Casimir bounds for Cr₄Fe₂ as an offset stack of two triangles

Sites 1, 6 are Fe³⁺ (s = 5/2); sites 2, 3, 4, 5 are Cr³⁺ (s = 3/2). H = Σ J Sᵢ·Sⱼ over 9 bonds (model values, cm⁻¹):
J = 20 on 2–3, 4–5
J = 10 on 1–2, 2–4, 3–5, 5–6
J = 4 on 3–4
J = −4 on 1–3, 4–6
Bound E₀, the lowest of its 9216 energies, by splitting H into solvable pieces.

Bounds, including those in the coupled state's steps, are rounded outwards (lower ones down, upper ones up). Gaps, the slack and its shares come from the printed numbers.

If H is a sum of pieces, E₀ is at least the sum of their lowest eigenvalues. S(A) sums the spins on the sites A, so S(A)² = Σ s(s+1) + 2Σ Sᵢ·Sⱼ. Two such spins of sizes a and b, coupled to c (written a ⊗ b → c), have S(A)·S(B) = [c(c+1) − a(a+1) − b(b+1)]/2. Images are under (1 6)(2 5)(3 4).

Minimizing each bond, E₀ ≥ −2×10×(3/2)×(5/2 + 1) − 2×4×(3/2)×(5/2) − 2×20×(3/2)×(3/2 + 1) − 2×10×(3/2)×(3/2 + 1) − 4×(3/2)×(3/2 + 1) = −375. That would need S₂·S(1,3,4) = −5.25 − 2×3.75 = −12.75, below its minimum −9.75.

A star is a site with some of its neighbours. A linear program shares the couplings among stars:
  10 S₂·S(1,3,4) ≥ −10×(3/2)×(11/2 + 1) = −97.5; likewise S₅·S(3,4,6)
  2 S₃·S(2,4) ≥ −2×(3/2)×(3 + 1) = −12; likewise S₄·S(3,5)
  −4 S₁·S₃ ≥ −4×(5/2)×(3/2) = −15; likewise S₄·S₆
  8 S₂·S₃ ≥ −8×(3/2)×(3/2 + 1) = −30; likewise S₄·S₅
Pairs in several pieces get their full J: 10 + 8 + 2 = 20 on 2–3; 2×2 = 4 on 3–4 (and pairs equivalent by symmetry). So E₀ ≥ −2×97.5 − 2×12 − 2×15 − 2×30 = −309. No weights do better: ⟨Sᵢ·Sⱼ⟩ = −3.75 on 1–2, 2–3, 4–5, 5–6; 3.75 on 1–3, 4–6; −2.25 on 2–4, 3–4, 3–5 obeys all such inequalities at this energy. But it makes S(2,3,4)² = 11.25 + 2×(−3.75 − 2×2.25) = −5.25, below its minimum 0.75.

Adding triangles:
  10 S₂·S(1,3) ≥ −10×(3/2)×(4 + 1) = −75; likewise S₅·S(4,6)
  8 S₂·S(3,4) ≥ −8×(3/2)×(3 + 1) = −48; likewise S₅·S(3,4)
  S(2,3,4)² ≥ (1/2)×(3/2) = 0.75; likewise S(3,4,5)²
  −4 S₁·S₃ ≥ −4×(5/2)×(3/2) = −15; likewise S₄·S₆
Pairs in several pieces get their full J: 10 + 8 + 2 = 20 on 2–3; 8 + 2 = 10 on 2–4; 2×2 = 4 on 3–4 (and pairs equivalent by symmetry). Subtract the squares' s(s+1) terms, 6×3.75 = 22.5. So E₀ ≥ −2×75 − 2×48 + 2×0.75 − 2×15 − 22.5 = −297. Bicliques such as S(1,4)·S(2,3) gain nothing.

S(A)², S(B)² and S(A)·S(B) commute, so mixed pieces are solvable too, bonded or not:
  10 S₂·S(1,3) − 2 S(1,3)² is least at 3/2 ⊗ 4 → 5/2: 10×(−7.5) − 2×20 = −115 [2 images]
  10 S₂·S(3,4) + S(3,4)² is least at 3/2 ⊗ 3 → 3/2: 10×(−6) + 12 = −48 [2 images]
Pairs in several pieces get their full J: 2×10 = 20 on 2–3; 2×2 = 4 on 3–4 (and pairs equivalent by symmetry). Subtract the squares' s(s+1) terms, −4×8.75 = −35. So E₀ ≥ −2×115 − 2×48 + 35 = −291.

Any state's mean energy bounds E₀ from above. A collinear state with 2, 5 down frustrates 3–4 and gives −2×45 − 2×37.5 − 2×22.5 − 2×15 + 9 = −231. In a coupled state Sᵢ acts as gᵢS(A) (projection theorem), with g = 1 at first. Joining A to B adds the energy K times the product S(A)·S(B), where K = Σ J gᵢgⱼ over the bonds between them:
  Align S(1,3,4) to 11/2: g = 3/11 for s = 3/2 and 5/11 for s = 5/2, inner bonds −4×3.75 + 4×2.25 = −6.
  S(1,3,4) with S₂, 11/2 ⊗ 3/2 → 4: product (20 − 35.75 − 3.75)/2 = −9.75, K = 10×(5/11) + 20×(3/11) + 10×(3/11) = 140/11, energy −1365/11; g scales by (35.75 − 9.75)/20 = 13/10 and −3/10.
  S(1,2,3,4) with S₆, 4 ⊗ 5/2 → 13/2: product (48.75 − 20 − 8.75)/2 = 10, K = −4×(39/110) = −78/55, energy −156/11; g scales by (20 + 10)/48.75 = 8/13 and 5/13.
  S(1,2,3,4,6) with S₅, 13/2 ⊗ 3/2 → 5: product (30 − 48.75 − 3.75)/2 = −11.25, K = 10×(12/55) + 20×(12/55) + 10×(5/13) = 1486/143, energy < −116.90.
So E₀ ≤ −6 − 1365/11 − 156/11 − 116.90 < −261.17, with S = 5.

method | certified E₀ | relative gap to −269.38
9 bonds | ≥ −375.00 | 39%
+ 32 stars | ≥ −309.00 | 15%
+ 4 triangles | ≥ −297.00 | 10%
+ 3 bicliques | ≥ −297.00 | 10%
4 pieces as above | ≥ −291.00 | 8.0%
SDP, ⟨O†O⟩ ≥ 0 for O linear in the spins (9 moments, <0.1 s) | ≥ −370.40 | 38%
SDP, O quadratic (75 moments, <0.1 s) | ≥ −269.80 | 0.16%
collinear | ≤ −231.00 | 14%
coupled | ≤ −261.17 | 3.0%
diagonalization (blocks ≤ 191, <0.1 s) | −269.39 to −269.38 | 0

Uncertified ⟨Sᵢ·Sⱼ⟩, averaged over images, in the ground state (coupled state in brackets): −4.28 (−4.38) on 1–2, 3.65 (3.65) on 1–3, −2.93 (−2.56) on 2–3, −2.30 (−2.56) on 2–4, 2.15 (2.25) on 3–4. The last split's slack, −269.38 + 291 = 21.62, divides among its pieces by how far their means in that state (from unrounded correlations) exceed their minima:
piece | mean | minimum | share with images
10 S₂·S(3,4) + S(3,4)² | −40.45 | −48 | 70%
10 S₂·S(1,3) − 2 S(1,3)² | −111.74 | −115 | 30%

Diagonalization finds S = 5 for the ground state. It puts other total spins, led by 4, above −258.58, so at least 10.8 cm⁻¹ higher.